One electron on the bare nuclei of C₃H₃NO₄ (SMILES C=C(C(=O)O)[N+](=O)[O-])

The 11 nuclei of C₃H₃NO₄ are fixed by this idealized Z-matrix, in bohr and degrees:
C1
C2 C1 2.55
C3 C2 2.75 C1 127
O4 C3 2.3 C2 127 C1 −165
O5 C3 2.55 C2 112 C1 10
N6 C2 2.7 C1 117 C3 180
O7 N6 2.35 C2 117 C1 55
O8 N6 2.35 C2 117 C1 −125
H9 C1 2.05 C2 121 C3 0
H10 C1 2.05 C2 122 C3 180
H11 O5 1.85 C3 104 C2 180
One nonrelativistic electron in ℝ³ has H = −½Δ − Σ Zᵢ/rᵢ in atomic units. We enclose the deepest levels of this ion, C₃H₃NO₄⁵⁹⁺.

Bounds are rounded outwards (lower ones down, upper ones up). Percentages come from the printed numbers.

Near a nucleus Z, the other 10 attract by Φ + U₁ + U₂ + …, where the multipole Uₗ has the angular mean square (Mₗrˡ)²/(2l+1), so M₁ is the field. Its 1s level should be near e = −Z²/2 − Φ. Distances are shown rounded, but all sums use them unrounded.
O4: Φ = 6/6.85 + 6/4.52 + 6/2.3 + 8/4.22 + 7/5.38 + 8/7.06 + 8/5.61 + 1/7.54 + 1/8.54 + 1/4.18 ≈ 11.056, so e ≈ −43.056. The fields, 1.1 from C3, 0.45 from O5, 0.29 from C2, 0.25 from O8 and 6 more, combine to M₁ = 2.28; M₂ = 0.603 and M₃ = 0.222.
O5: Φ = 6/5.26 + 6/4.40 + 6/2.55 + 8/4.22 + 7/6.83 + 8/8.54 + 8/7.68 + 1/4.77 + 1/7.31 + 1/1.85 ≈ 10.645, so e ≈ −42.645. The fields, 0.92 from C3, 0.45 from O4, 0.31 from C2, 0.29 from H11 and 6 more, combine to M₁ = 1.97; M₂ = 0.489 and M₃ = 0.193.
N6: Φ = 6/4.48 + 6/2.7 + 6/4.62 + 8/5.38 + 8/6.83 + 2×8/2.35 + 1/6.38 + 1/4.91 + 1/8.10 ≈ 14.811, so e ≈ −39.311. The fields, 1.4 from O7, 1.4 from O8, 0.82 from C2, 0.30 from C1 and 6 more, combine to M₁ = 0.451; M₂ = 0.839 and M₃ = 0.516.
O7: Φ = 6/5.32 + 6/4.31 + 6/6.42 + 8/7.06 + 8/8.54 + 7/2.35 + 8/4.19 + 1/7.28 + 1/5.09 + 1/9.85 ≈ 10.849, so e ≈ −42.849. The fields, 1.3 from N6, 0.46 from O8, 0.32 from C2, 0.21 from C1 and 6 more, combine to M₁ = 2.45; M₂ = 0.683 and M₃ = 0.242.
O8: Φ = 6/6.27 + 6/4.31 + 6/5.41 + 8/5.61 + 8/7.68 + 7/2.35 + 8/4.19 + 1/8.04 + 1/6.73 + 1/8.66 ≈ 11.203, so e ≈ −43.203. The fields, 1.3 from N6, 0.46 from O7, 0.32 from C2, 0.25 from O4 and 6 more, combine to M₁ = 2.42; M₂ = 0.657 and M₃ = 0.239.

Cutting space into disjoint balls and their exterior, with Neumann conditions, lowers every level. For a nucleus alone in a ball of radius d, the slopes of hydrogen's regular s and p solutions at Zd give floors, in units of Z²: O (d = 0.7) has its first two levels above −0.503×64 and −0.181×64; N (d = 0.8) has its first two levels above −0.503×49 and −0.181×49; C (d = 0.7) has no level under −0.522×36; H (d = 0.5) has no level under −3.056. In C3's ball the others attract by at most Σ Z/(distance − 0.7) ≈ 6/4.04 + 6/2.05 + 8/1.6 + 8/1.85 + 7/3.92 + 8/5.72 + 8/4.71 + 1/4.58 + 1/5.89 + 1/2.79, which rounds up to 19.4. The exterior's potential is harmonic, so it is lowest on some ball's surface. For each ball, here are that attraction, the floors under its first two levels, and the floor under the potential on its surface.
ball | others | first | second | surface
C1 | 14.5 | −33.3 | – | −23.1
C2 | 19.2 | −38.0 | – | −27.8
C3 | 19.4 | −38.2 | – | −28.0
O4 | 13.6 | −45.8 | −25.2 | −25.1
O5 | 13.1 | −45.3 | −24.7 | −24.6
N6 | 20.4 | −45.1 | −29.3 | −29.2
O7 | 13.4 | −45.6 | −25.0 | −24.9
O8 | 13.8 | −46.0 | −25.4 | −25.3
H11 (the worst H) | 15.2 | −18.3 | – | −17.2
So at most 5 levels lie under ρ = −38.2, set by C3's first level, and the ground energy is at least −46, against −1800 for the united atom. The balls tried give no ρ a full hartree above the 1s levels of C, so those aren't enclosed.

With that count, Temple's lower bound lies about σ²/(−38.2 − e) under the energy of a trial function with variance σ². A plain 1s has σ² ≈ M₁²/Z² + 9M₂²/2Z⁴ + 45M₃²/Z⁶. The factor 1 + Σ Uₗ(1/(lZ²) + r/((l+1)Z)), over l ≤ L, cancels those multipoles and gains about 9M₁²/4Z⁴ + 15M₂²/2Z⁶ + 525M₃²/8Z⁸.
O4: σ² ≈ 2.28²/64 + 0.603²/910 + 0.222²/5825 ≈ 0.082, and with every remainder bounded it is at most 0.082, costing 0.082/4.86 = 0.017. Polarizing gains 0.0029 + 1.0×10⁻⁵ + 1.9×10⁻⁷, and leaves σ² ≤ 0.00067, 7.7×10⁻⁵, 6.4×10⁻⁵ for L = 1, 2, 3.
O5: σ² ≈ 1.97²/64 + 0.489²/910 + 0.193²/5825 ≈ 0.061, and with every remainder bounded it is at most 0.061, costing 0.061/4.45 = 0.014. Polarizing gains 0.0021 + 6.8×10⁻⁶ + 1.5×10⁻⁷, and leaves σ² ≤ 0.00042, 4.6×10⁻⁵, 3.7×10⁻⁵ for L = 1, 2, 3.
N6: σ² ≈ 0.451²/49 + 0.839²/534 + 0.516²/2614 ≈ 0.0056, and with every remainder bounded it is at most 0.0057, costing 0.0057/1.11 = 0.0051. Polarizing gains 0.00019 + 4.5×10⁻⁵ + 3.0×10⁻⁶, and leaves σ² ≤ 0.0015, 0.00012, 6.2×10⁻⁶ for L = 1, 2, 3.
O7: σ² ≈ 2.45²/64 + 0.683²/910 + 0.242²/5825 ≈ 0.094, and with every remainder bounded it is at most 0.095, costing 0.095/4.65 = 0.020. Polarizing gains 0.0033 + 1.3×10⁻⁵ + 2.3×10⁻⁷, and leaves σ² ≤ 0.00088, 0.00011, 8.7×10⁻⁵ for L = 1, 2, 3.
O8: σ² ≈ 2.42²/64 + 0.657²/910 + 0.239²/5825 ≈ 0.092, and with every remainder bounded it is at most 0.093, costing 0.093/5.00 = 0.019. Polarizing gains 0.0032 + 1.2×10⁻⁵ + 2.2×10⁻⁷, and leaves σ² ≤ 0.00081, 9.8×10⁻⁵, 8.2×10⁻⁵ for L = 1, 2, 3.

Lehmann's method treats the 5 functions together: if (H−λ)(H−ρ) is negative on the span of m of them, m levels lie between λ and ρ. Terms between sites are bounded by Cauchy–Schwarz. This and Ritz's upper bounds take 0.6 s of interval arithmetic. The table has each level's enclosure without polarization, its widths before rounding as L grows, and the best enclosure.
level | near | L=0 | widths at L=1, 2, 3 | best | width/Φ
1 | O8 | [−43.222, −43.203] | 0.0002, 2×10⁻⁵, 1×10⁻⁵ | [−43.20660, −43.20658] | 0.0002%
2 | O4 | [−43.073, −43.055] | 0.0001, 1×10⁻⁵, 1×10⁻⁵ | [−43.05877, −43.05875] | 0.0002%
3 | O7 | [−42.870, −42.849] | 0.0002, 2×10⁻⁵, 2×10⁻⁵ | [−42.85277, −42.85274] | 0.0003%
4 | O5 | [−42.659, −42.644] | 9×10⁻⁵, 9×10⁻⁶, 7×10⁻⁶ | [−42.646984, −42.646976] | 8×10⁻⁵%
5 | N6 | [−39.3165, −39.3113] | 0.001, 0.0001, 6×10⁻⁶ | [−39.311609, −39.311602] | 5×10⁻⁵%

The O levels spread over at least 0.559, from O8 up to O5. To more digits O7's e is in [−42.8494182, −42.8494181], so level 3 lies between 0.00332 and 0.00336 below it. The balls' −46 was 6.5% too low.